Proving the ground-state spin of a triangle of two-orbital ions with seven electrons as the crystal field varies

The cluster has six orbitals and seven electrons, with model parameters in eV:
- ions A, B and C: orbitals a and b at ε = 0, with b raised by 0.5; U = 2.5, J = 0.5
Each atom has Σ εᵢnᵢ + U Σ nᵢ↑nᵢ↓, plus Kanamori's (U − 5J/2)nᵢnⱼ − 2J Sᵢ·Sⱼ + J(c†ᵢ↑c†ᵢ↓cⱼ↓cⱼ↑ + h.c.) for each pair of its orbitals. The hopping −t Σσ (c†ᵢσ cⱼσ + h.c.) has t = 0.4 for A(a)–B(a), B(a)–C(a) and A(a)–C(a); t = 0.2 for A(b)–B(b), B(b)–C(b) and A(b)–C(b).

Let H(λ) be this Hamiltonian with λ eV added to the levels of A(a), B(a) and C(a). E(S) is the finite model's lowest energy with seven electrons and total spin S. Which spin is lowest at each point of 0 ≤ λ ≤ 3?

Lower bounds are rounded down (after a tiny safety margin that can shift even round values), intervals where the spin is proved are rounded inwards, and those that contain a crossing outwards. Percentages come from the printed intervals.

Values on a grid prove nothing in between, but each E is a minimum of functions linear in λ, and so is concave. It therefore lies above the chord through any two lower bounds, between their points, and below the straight line ⟨H(λ)⟩ of any one trial state, whose slope is that state's occupation of the raised orbitals. The lower bounds below come from verified Cholesky factorizations (the numbers of multiplets are 210 for S = 1/2, 84 for S = 3/2 and six for S = 5/2; 0.2 s in all), and the lines from the lowest state at each point, rounded upwards.

λ | E(1/2) ≥ | line above E(1/2) | E(3/2) ≥ | line above E(3/2) | E(5/2) ≥ | line above E(5/2)
0 | 7.8651 | 7.8652 + 3.9987λ | 7.7358 | 7.7359 + 3.999λ | 7.6999 | 7.7001 + 4.0001λ
0.5 | 9.8640 | 7.866 + 3.9962λ | 9.7350 | 7.7363 + 3.9978λ | 9.6999 | 7.7001 + 4.0001λ
0.6 | 10.2063 | 8.3996 + 3.0114λ | 10.1348 | 7.7365 + 3.9973λ | 10.0999 | 7.7001 + 4.0001λ
0.65 | 10.3568 | 8.4003 + 3.0102λ | 10.2902 | 8.3317 + 3.0133λ | 10.2999 | 7.7001 + 4.0001λ
1 | 11.4094 | 8.4041 + 3.0055λ | 11.3437 | 8.3364 + 3.0074λ | 11.5999 | 8.6001 + 3.0001λ
1.5 | 12.9112 | 9.8083 + 2.0688λ | 12.8463 | 8.3405 + 3.004λ | 13.0999 | 8.6001 + 3.0001λ
1.6 | 13.1176 | 9.8228 + 2.0594λ | 13.1467 | 8.3411 + 3.0036λ | 13.3999 | 8.6001 + 3.0001λ
3 | 15.1067 | 12.002 + 1.035λ | 16.3536 | 10.3022 + 2.0172λ | 17.5999 | 8.6001 + 3.0001λ

The lines above E(1/2) from λ = 1.6 and 3 meet at λ ≈ 2.12729, at a height of 14.2037. The nearest rival chord, under E(3/2), is at 14.3545 there and clears both ends too, so S = 1/2 on that whole interval. Between λ = 0.6 and 0.65, the chord under E(3/2) minus the line 7.7001 + 4.0001λ above E(5/2) goes from 0.03464 to −0.009965, which gives S = 5/2 from 0.6 up to 0.6388. Between λ = 0.65 and 0.6, the chord under E(5/2) minus the line 8.3317 + 3.0133λ above E(3/2) goes from 0.009555 to −0.03978, which gives S = 3/2 from 0.65 down to 0.6404. Between λ = 1.6 and 1.5, the chord under E(3/2) minus the line 9.8228 + 2.0594λ above E(1/2) goes from 0.02886 to −0.0656, which gives S = 1/2 from 1.6 down to 1.5695. The points were chosen one at a time, each near the middle of a long stretch that was still open. Using every interval's chords and the lines from its two ends, they decide this much:

point added | proved | share of the range left open
0 and 3 | S = 5/2 on (0, 0.03); S = 1/2 on (2.33, 3) | 77%
1 | S = 5/2 on (0, 0.09); S = 3/2 on (0.88, 1.05); S = 1/2 on (2.16, 3) | 63%
1.5 | S = 5/2 on (0, 0.09); S = 3/2 on (0.88, 1.54); S = 1/2 on (1.75, 3) | 33%
0.5 | S = 5/2 on (0, 0.54); S = 3/2 on (0.68, 1.54); S = 1/2 on (1.75, 3) | 12%
1.6 | S = 5/2 on (0, 0.54); S = 3/2 on (0.68, 1.56); S = 1/2 on (1.57, 3) | 5.0%
0.6 | S = 5/2 on (0, 0.635); S = 3/2 on (0.656, 1.568); S = 1/2 on (1.57, 3) | 0.77%
0.65 | S = 5/2 on (0, 0.6388); S = 3/2 on (0.6404, 1.5688); S = 1/2 on (1.5695, 3) | 0.077%

The sextet and the quartet cross somewhere in 0.6388 ≤ λ ≤ 0.6404. At λ = 0.65 their lines' slopes are 4.0001 and 3.0133, so raising λ favours the quartet. The quartet and the doublet cross somewhere in 1.5688 ≤ λ ≤ 1.5695. At λ = 1.6 their lines' slopes are 3.0036 and 2.0594, so raising λ favours the doublet.